The head of the 1 ← 0 band of ¹³²Xe¹⁹F⁺

For the ¹Σ⁺ state of ¹³²Xe¹⁹F⁺, let ρ = r/(1.876 Å) > 0 be the scaled bond length and z = 1 − 1/ρ. At rotational quantum number J, in cm⁻¹,

H_J = 0.2884(−d²/dρ² + J(J + 1)/ρ²) + V, V = 345200z² − 633000z³ − 594000z⁴ − 1486000z⁵ + 24000000z⁶.

The constant B = 0.2884 belongs to the reduced mass 16.607 u. V was fitted to CCSD(T)/def2-TZVPP energies from 1.68 to 2.19 Å (rms error 4 cm⁻¹ about its unrounded minimum) and made to keep a single well outside that range; the rounded numbers define H_J.

Its eigenvalues are E(v, J), v = 0, 1, …. The R branch has lines R(J) = E(1, J + 1) − E(0, J). Find a J at which they stop rising and turn back, and prove it. All claims are about this model, not about experiment.

Bounds, including derived ones, are rounded outwards (lower ones down, upper ones up). Widths come from the rounded bounds, not all of which are printed.

An uncertified grid solution has rotational constants B₀ = 0.287267 and B₁ = 0.284964. With m = J + 1 the lines are then near 621.02 + 0.572231m − 0.002303m², highest at J ≈ 123.2. The centrifugal term −4Dm³, with D = 0.2884²/345200 = 2.41×10⁻⁷, moves this to 114.8, and the grid's own lines peak at J = 109. A proof needs opposite signs for

R(109) − R(108) = E(1, 110) − E(1, 109) − E(0, 109) + E(0, 108),
R(110) − R(109) = E(1, 111) − E(1, 110) − E(0, 110) + E(0, 109).

Upper bounds alone decide neither. Sharp lower bounds up to v = 1 need a rough one on v = 2. Sturm's theorem gives V ≥ 211000(z + 0.003)² − 5 on z < 1. This Kratzer potential has the exact levels 211000·1.003²·(1 − g/n²) − 5, with g = 211000/0.2884 = 731622.746 and n = v + ½ + √(g + (J + ½)²). Hence E(2, 108) ≥ 4562.6 (n = 864.703570), E(2, 109) ≥ 4623.3 (n = 864.829981), E(2, 110) ≥ 4684.5 (n = 864.957533) and E(2, 111) ≥ 4746.3 (n = 865.086225).

At J = 110, the 2 functions ρ^(1056 + k) exp(−1040ρ), k = 0, 1, have Ritz values θ = 3785.18, 4377.78, rounded up. The residuals (H − θᵢ)φᵢ of the Ritz vectors have the Gram matrix

G ≈ [265.7, −65.64; −65.64, 1026].

The distances to 4684.5 are d = 899.3, 306.7. Lehmann's lower bounds are the eigenvalues of the matrix form of Temple's formula,

θᵢδᵢⱼ − Gᵢⱼ/√(dᵢdⱼ) ≈ [3784.88, 0.12; 0.12, 4374.43],

namely E(0, 110) ≥ 3784.87 and E(1, 110) ≥ 4374.43.

The table's first two rows take their upper bounds from ρ^1056 to ρ^1057, times exp(−1040ρ), and each later row adds one power at either end. Widths of enclosures are relative to 2B = 0.5768, the spacing of lines near the band's origin. Bounds that are not printed are kept to 7 decimals. Lehmann's times leave out optimizing the Kratzer potential and the exponents.

lower bounds | width of E(0, 110) | width of E(1, 110) | R(109) − R(108) | R(110) − R(109) | time
Kratzer | 11100% | 30200% | [−238, 238] | [−238, 238] | 200 ms
Lehmann, 2 functions | 54% | 581% | [−3.7, 3.7] | [−3.7, 3.7] | 20 ms
Lehmann, 4 functions | 0.41% | 572% | [−3.3, 3.4] | [−3.3, 3.4] | 20 ms
Lehmann, 6 functions | 0.066% | 1.4% | [−0.004, 0.013] | [−0.010, 0.008] | 30 ms
Lehmann, 8 functions | 0.00010% | 0.072% | [0.00425, 0.00504] | [−0.00190, −0.00099] | 40 ms
Lehmann, 10 functions | 1.7×10⁻⁵% | 0.0026% | [0.004655, 0.004686] | [−0.001437, −0.001404] | 50 ms
Lehmann, 12 functions | 1.7×10⁻⁵% | 3.5×10⁻⁵% | [0.0046707, 0.0046713] | [−0.0014205, −0.0014198] | 60 ms

Both signs are first decided with 8 functions. The last row gives

J | E(0, J) | E(1, J + 1) | R(J)
108 | [3661.7934044, 3661.7934045] | [4315.8365177, 4315.8365179] | [654.0431132, 654.0431135]
109 | [3723.1397250, 3723.1397251] | [4377.1875093, 4377.1875095] | [654.0477842, 654.0477845]
110 | [3785.0247083, 3785.0247084] | [4439.0710724, 4439.0710727] | [654.0463640, 654.0463644]

So the R branch of ¹³²Xe¹⁹F⁺ turns back at J = 109, about 33.0 cm⁻¹ above the band's origin. The rigid estimate 123.2 is 14 lines too late, and the corrected one, 114.8, is 6 lines too late.

Gaps and ratios use the printed bounds unless stated. Intermediate decimals and uncertified values are each rounded from full precision, but the formula for the lines and both estimates of J use the printed constants.